Temple's bound by hand for the lowest S level of charges −1, −1, +3 with masses 4, 1, 36

Particles 1, 2 and 3 have charges −1, −1, +3 and masses 4, 1, 36, and move in continuous space. With ħ = 1,
H = p₁²/8 + p₂²/2 + p₃²/72 − 3/r₁ − 3/r₂ + 1/r₁₂,
where r₁ and r₂ are measured from particle 3 and p₃ = −p₁ − p₂.
The S sector has L = 0 and even parity. Its continuum starts at E∞ = −16.2, the 1s energy of the pair (1, 3), whose reduced mass is 3.6. Enclose its lowest level E₁ with a single exponential, relative to the binding energy B = E∞ − E₁.

Bounds are rounded outwards (lower ones down, upper ones up). Gaps and the final percentages come from the printed numbers.

Removing the recoil. Particle 3's kinetic energy and a share of particle 1's attraction form a hydrogenic problem, so p₃²/72 − 0.3/r₁ ≥ −36 × 0.3²/2. That leaves an atom with a fixed centre:
H ≥ H′ = p₁²/8 + p₂²/2 − 2.7/r₁ − 3/r₂ + 1/r₁₂ − 1.62

The next level. Removing the positive term 1/r₁₂ lowers the first levels to −20.7 (1s1s), −17.325 (1s2s) and −16.7 (1s3s). On 1s1s and 1s2s, r₁₂ has the matrix D ≈ [0.5240, −0.1814; −0.1814, 2.006], and by Cauchy–Schwarz 1/r₁₂ is at least the operator that is D⁻¹ on them and 0 elsewhere (Bazley's projection). Adding D⁻¹ to their energies gives [−18.730, 0.178; 0.178, −16.810], with eigenvalues −18.746 and −16.794. 1s3s and the higher states stay put, so, rounding down, E₂ ≥ −16.8. With no level in between, (H − E₁)(H + 16.8) ≥ 0, which is Temple's E₁ ≥ ⟨H⟩ − σ²/(−16.8 − ⟨H⟩) for a state with ⟨H⟩ < −16.8 and variance σ².

An uncorrelated function. Take φ = exp(−10.8r₁ − 2r₂), with θᵢ the angle at particle i:
Hφ/φ = −1643/90 − 17/(18r₂) + 1/r₁₂ − 0.6 cos θ₃.
Here ⟨1/r₂⟩ = 2, ⟨1/r₁₂⟩ = 31293/16384 and ⟨cos θ₃⟩ = 0, so ⟨H⟩ ≈ −18.2556 − 1.8889 + 1.9100 = −18.2345, which rounds up to −18.234. Also ⟨1/r₁₂²⟩ ≈ 6.818, ⟨1/r₂²⟩ = 8, ⟨1/(r₂r₁₂)⟩ = 1593/256, ⟨cos² θ₃⟩ = 1/3 and ⟨cos θ₃/r₁₂⟩ = 3645/16384. The covariances of 1/r₂, 1/r₁₂ and cos θ₃ are
[4.000, 2.403, 0; 2.403, 3.170, 0.2225; 0, 0.2225, 0.3333].
Weighted by the coefficients in Hφ/φ, the diagonal gives 3.568 + 3.170 + 0.120 and the cross terms −4.806, so σ² ≈ 2.052. Subtracting 2.052/1.434 gives −19.665 ≤ E₁ ≤ −18.234.

A correlated function. Take φ = exp(−10.8r₁ − 2.6r₂ + 0.35r₁₂):
Hφ/φ ≈ −19.7505 − 59/(180r₂) + 0.5625/r₁₂ + 0.945 cos θ₁ + 0.91 cos θ₂ − 0.78 cos θ₃.
Here ⟨1/r₂⟩ ≈ 2.269, ⟨1/r₁₂⟩ ≈ 2.108, ⟨cos θ₁⟩ ≈ 0.2276, ⟨cos θ₂⟩ ≈ 0.9454 and ⟨cos θ₃⟩ ≈ −0.03064, so ⟨H⟩ ≈ −19.7505 − 0.7437 + 1.1858 + 0.2151 + 0.8603 + 0.0239 = −18.2091, which rounds up to −18.209. The covariances of 1/r₂, 1/r₁₂, cos θ₁, cos θ₂ and cos θ₃ are
[5.27, 2.86, 0.265, −0.179, 0.00580; 2.86, 3.70, −0.0344, −0.143, 0.265; 0.265, −0.0344, 0.318, −0.0132, −0.299; −0.179, −0.143, −0.0132, 0.0210, −0.0166; 0.00580, 0.265, −0.299, −0.0166, 0.332].
Weighted by the coefficients in Hφ/φ, the diagonal gives 0.57 + 1.17 + 0.28 + 0.02 + 0.20 and the cross terms −1.08, so σ² ≈ 1.16. Subtracting 1.16/1.409 gives −19.033 ≤ E₁ ≤ −18.209.

For scale, a separate calculation with 91 Hylleraas terms gives −18.25142 ≤ E₁ ≤ −18.25094, whose upper end gives B ≈ 2.05. These are several choices of exp(−αr₁ − βr₂ + γr₁₂), some tuned on a coarse grid:
choice | α, β, γ | E₁ ≤ | σ² | E₁ ≥ | gap/B
hydrogenic | 10.8, 2.9189…, 0 | −17.895 | 5.49 | −22.91 | 2.4
tuned for ⟨H⟩ at γ = 0 | 10.8, 2, 0 | −18.234 | 2.052 | −19.665 | 0.70
tuned for Temple at γ = 0 | 10.8, 2, 0 | −18.234 | 2.052 | −19.665 | 0.70
tuned for ⟨H⟩ | 10.8, 2.2, 0.1 | −18.237 | 1.5953 | −19.348 | 0.54
tuned for Temple | 10.8, 2.6, 0.35 | −18.209 | 1.16 | −19.033 | 0.40
exact cusps | 10.8, 2.9189…, 0.8 | −18.143 | 2.879 | −20.287 | 1.0

One more term, ψ = (1 + t f) exp(−10.8r₁ − 2.6r₂ + 0.35r₁₂), with t chosen for the lower bound:
f | t | E₁ ≤ | σ² | E₁ ≥ | gap/B
r₁₂² | −0.12 | −18.170 | 1.003 | −18.903 | 0.36
r₁r₂ cos θ₃ | 0.49 | −18.228 | 0.633 | −18.672 | 0.22
r₂² | 0.41 | −18.184 | 0.967 | −18.883 | 0.34
The table leaves out f = r₁₂, (r₁ − r₂)², r₁r₂, r₁, r₂ and (r₁₂ − r₂), each of which removes under 3% of the lower bound's error. For f = r₁r₂ cos θ₃, in Lehmann's form, E₁ ≥ −16.8 + ‖(H + 16.8)ψ‖²/⟨ψ|H + 16.8|ψ⟩ ≈ −16.8 − (3.146 − 1.938t + 1.955t²)/(1.409 + 0.07440t − 0.08742t²), which at t = 0.49 is at least −18.672.

Measured from −18.25094, that function's upper bound is 1.1% of B higher and its lower bound 21% lower, against 120% without repulsion. Bazley's small matrix itself gives E₁ ≥ −18.75, which is 24% lower.